What does it cost to align the spins of Es²⁵⁺?

The einsteinium ion Es²⁵⁺ has 74 electrons and a fixed nucleus, with H = Σᵢ(−½∇ᵢ² − 99/rᵢ) + W (continuum, nonrelativistic, atomic units), where W sums 1/rᵢⱼ over 2701 pairs. Bound the lowest energy E(S) at total spin S = 0, 6, 11, 17, 22, 28, 32, 36 and 37, and compare it with the ground state's, E₀.

Bounds, including those on the percentage cost of full polarization, are rounded outwards (lower ones down, upper ones up). Gaps and percentages come from the printed numbers.

The Hartree–Fock determinant [Xe] 4f¹⁴ 5d⁶ ⁵D gives E₀ ≤ −30311. A multiplet of spin S or more has a component with 37 + S electrons up and 37 − S down, which fill levels separately. Without W, shell n holds n² of each at −4900.5/n²:

S | up, by shell | down, by shell | Σ 1/(2n²) | E(S) ≥
0 | 1 + 4 + 9 + 16 + 7 | 1 + 4 + 9 + 16 + 7 | 107/25 | −41949
6 | 1 + 4 + 9 + 16 + 13 | 1 + 4 + 9 + 16 + 1 | 107/25 | −41949
11 | 1 + 4 + 9 + 16 + 18 | 1 + 4 + 9 + 12 | 847/200 | −41508
17 | 1 + 4 + 9 + 16 + 24 | 1 + 4 + 9 + 6 | 1667/400 | −40846
22 | 1 + 4 + 9 + 16 + 25 + 4 | 1 + 4 + 9 + 1 | 1177/288 | −40055
28 | 1 + 4 + 9 + 16 + 25 + 10 | 1 + 4 + 4 | 139/36 | −37843
32 | 1 + 4 + 9 + 16 + 25 + 14 | 1 + 4 | 133/36 | −36210
36 | 1 + 4 + 9 + 16 + 25 + 18 | 1 | 13/4 | −31854
37 | 1 + 4 + 9 + 16 + 25 + 19 | 0 | 199/72 | −27089

This already excludes S = 37 for the ground state. Smearing the 74 electrons to Gaussians of width s lowers their repulsion, and their difference from a screening charge (charges q shaped like exp(−r²/a²)) has a positive Coulomb energy. Dropping that square gives Onsager's inequality W ≥ Σᵢu(rᵢ) − D, with u(r) = maxₛ[Σq erf(r/√(a² + s²))/r − 1/(√(2π)s)] and D = ΣΣqq′/√(π(a² + a′²)). That leaves independent electrons, whose lowest levels we add up. In −½∇² − 99/r + u with no condition on the spin, (q, a) = (3.3, 0.02), (13.2, 0.07), (33.1, 0.21), (24.1, 0.49) gives D ≤ 9847.77 and, per electron, the lower bounds 1s² −4356.93, 2s² −793.31, 2p⁶ −772.16, 3s² −225.24, 3p⁶ −214.36, 3d¹⁰ −193.52, 4s² −77.36, 4p⁶ −72.08, 4d¹⁰ −62.05, 4f¹⁴ −48.10, 5s² −34.12, 5p⁶ −31.80, 5d⁶ −27.54, so E₀ ≥ −20910.66 − 9847.77 ≥ −30759.

Refitting the screening for each S, and taking a determinant of that spin, brackets each excitation energy:

S | determinant | E(S) ≤ | E(S) ≥ | E(S) − E₀
0 | [Xe] 4f¹⁴ 5d⁶ | −30311 | −30759 | 0 to 448
6 | [Kr] 4d¹⁰ 4f¹⁴ 5s² 5p³ 5d⁵ 5f⁴ | −30279 | −30724 | 0 to 480
11 | [Kr] 4d¹⁰ 4f¹⁰ 5s 5p³ 5d⁵ 5f⁷ 6s 6p | −30160 | −30593 | 0 to 599
17 | [Kr] 4d⁷ 4f⁷ 5s 5p³ 5d⁵ 5f⁷ 5g⁴ 6s 6p³ | −29914 | −30329 | 0 to 845
22 | [Ar] 3d¹⁰ 4s² 4p³ 4d⁵ 4f⁷ 5s 5p³ 5d⁵ 5f⁷ 5g⁹ 6s 6p³ | −29632 | −30029 | 282 to 1127
28 | [Ar] 3d⁵ 4s 4p³ 4d⁵ 4f⁷ 5s 5p³ 5d⁵ 5f⁷ 5g⁹ 6s 6p³ 6d⁵ 6f | −28560 | −28914 | 1397 to 2199
32 | [Ne] 3s 3p³ 3d⁵ 4s 4p³ 4d⁵ 4f⁷ 5s 5p³ 5d⁵ 5f⁷ 5g⁹ 6s 6p³ 6d⁵ 6f⁵ | −27611 | −27929 | 2382 to 3148
36 | 1s² 2s 2p³ 3s 3p³ 3d⁵ 4s 4p³ 4d⁵ 4f⁷ 5s 5p³ 5d⁵ 5f⁷ 5g⁹ 6s 6p³ 6d⁵ 6f⁷ 6g² | −24254 | −24503 | 5808 to 6505
37 | 1s 2s 2p³ 3s 3p³ 3d⁵ 4s 4p³ 4d⁵ 4f⁷ 5s 5p³ 5d⁵ 5f⁷ 5g⁹ 6s 6p³ 6d⁵ 6f⁷ 6g³ | −19780 | −19991 | 10320 to 10979

Here are the certificates for four of these rows. For S = 17, (q, a) = (3.2, 0.02), (12.5, 0.068), (26.7, 0.19), (31, 0.53) and D ≤ 9036.90 (the unrounded sum of self-energies near 204, 917, 1497, 723 and cross terms near 637, 505, 211, 1866, 818, 1659). For S = 22, (q, a) = (2.7, 0.018), (10.2, 0.06), (24.1, 0.16), (36.3, 0.51) and D ≤ 8784.74 (the unrounded sum of self-energies near 162, 692, 1448, 1031 and cross terms near 496, 456, 217, 1623, 814, 1847). For S = 32, (q, a) = (3, 0.019), (10.9, 0.065), (23.6, 0.22), (35.9, 0.61) and D ≤ 7336.18 (the unrounded sum of self-energies near 189, 729, 1010, 843 and cross terms near 545, 362, 199, 1265, 720, 1474). For S = 37, (q, a) = (2.9, 0.03), (11.1, 0.1), (27.8, 0.28), (32, 0.69) and D ≤ 6213.14 (the unrounded sum of self-energies near 112, 492, 1101, 592 and cross terms near 348, 323, 152, 1171, 575, 1348). Lower bounds on the filled levels:

subshell | S = 17 | S = 22 | S = 32 | S = 37
1s | 1↑ 1↓ −4375.54 | 1↑ 1↓ −4381.23 | 1↑ 1↓ −4435.12 | 1↑ −4549.53
2s | 1↑ 1↓ −810.42 | 1↑ 1↓ −816.55 | 1↑ 1↓ −863.79 | 1↑ −921.99
2p | 3↑ 3↓ −789.45 | 3↑ 3↓ −795.79 | 3↑ 3↓ −844.69 | 3↑ −911.47
3s | 1↑ 1↓ −240.31 | 1↑ 1↓ −245.32 | 1↑ −276.66 | 1↑ −301.00
3p | 3↑ 3↓ −229.65 | 3↑ 3↓ −234.77 | 3↑ −267.57 | 3↑ −294.50
3d | 5↑ 5↓ −209.30 | 5↑ 5↓ −214.67 | 5↑ −251.09 | 5↑ −281.68
4s | 1↑ 1↓ −87.32 | 1↑ 1↓ −90.62 | 1↑ −106.04 | 1↑ −116.12
4p | 3↑ 3↓ −82.15 | 3↑ −85.52 | 3↑ −101.42 | 3↑ −112.31
4d | 5↑ 2↓ −72.45 | 5↑ −75.97 | 5↑ −93.05 | 5↑ −104.84
4f | 7↑ −59.36 | 7↑ −63.17 | 7↑ −82.36 | 7↑ −94.11
5s | 1↑ −38.21 | 1↑ −39.32 | 1↑ −46.21 | 1↑ −50.28
5p | 3↑ −35.81 | 3↑ −36.91 | 3↑ −43.85 | 3↑ −48.14
5d | 5↑ −31.39 | 5↑ −32.48 | 5↑ −39.55 | 5↑ −43.97
5f | 7↑ −25.70 | 7↑ −26.75 | 7↑ −33.94 | 7↑ −38.02
5g | 4↑ −19.65 | 9↑ −20.70 | 9↑ −27.13 | 9↑ −30.49
6s | 1↑ −20.79 | 1↑ −21.21 | 1↑ −23.72 | 1↑ −25.26
6p | 3↑ −19.66 | 3↑ −20.07 | 3↑ −22.55 | 3↑ −24.13
6d | empty | empty | 5↑ −20.42 | 5↑ −21.98
6f | empty | empty | 5↑ −17.68 | 7↑ −19.00
6g | empty | empty | empty | 3↑ −15.47

So E(17) ≥ −21291.21 − 9036.90 ≥ −30329, E(22) ≥ −21243.52 − 8784.74 ≥ −30029, E(32) ≥ −20591.98 − 7336.18 ≥ −27929 and E(37) ≥ −13776.91 − 6213.14 ≥ −19991. As −30029 > −30311, every ground state of Es²⁵⁺ has S ≤ 21. S = 17 is not excluded: its determinant is 397 above the best one, but its gap is 415. Between neighbouring rows the bounds prove E(22) < E(28), E(28) < E(32), E(32) < E(36) and E(36) < E(37).

Each gap, split by evaluating the steps in the determinant, against its exchange energy X (uncertified):

S | gap | smearing loss | dropped square | the rest | X | gap/X
0 | 448 | 195 | 249 | 4 | 462 | 0.97
6 | 445 | 193 | 249 | 3 | 463 | 0.96
11 | 433 | 187 | 242 | 4 | 457 | 0.95
17 | 415 | 179 | 232 | 4 | 449 | 0.92
22 | 397 | 169 | 224 | 4 | 450 | 0.88
28 | 354 | 149 | 201 | 4 | 429 | 0.83
32 | 318 | 132 | 184 | 2 | 421 | 0.76
36 | 249 | 100 | 146 | 3 | 391 | 0.64
37 | 211 | 78 | 130 | 3 | 366 | 0.58

From S = 0 to 37 the antiparallel pairs, which no Fermi hole keeps apart, go from 1369 to 0, and the smearing loss from 42% to 21% of X. Full polarization costs between 34.0% and 35.7% of the total binding energy.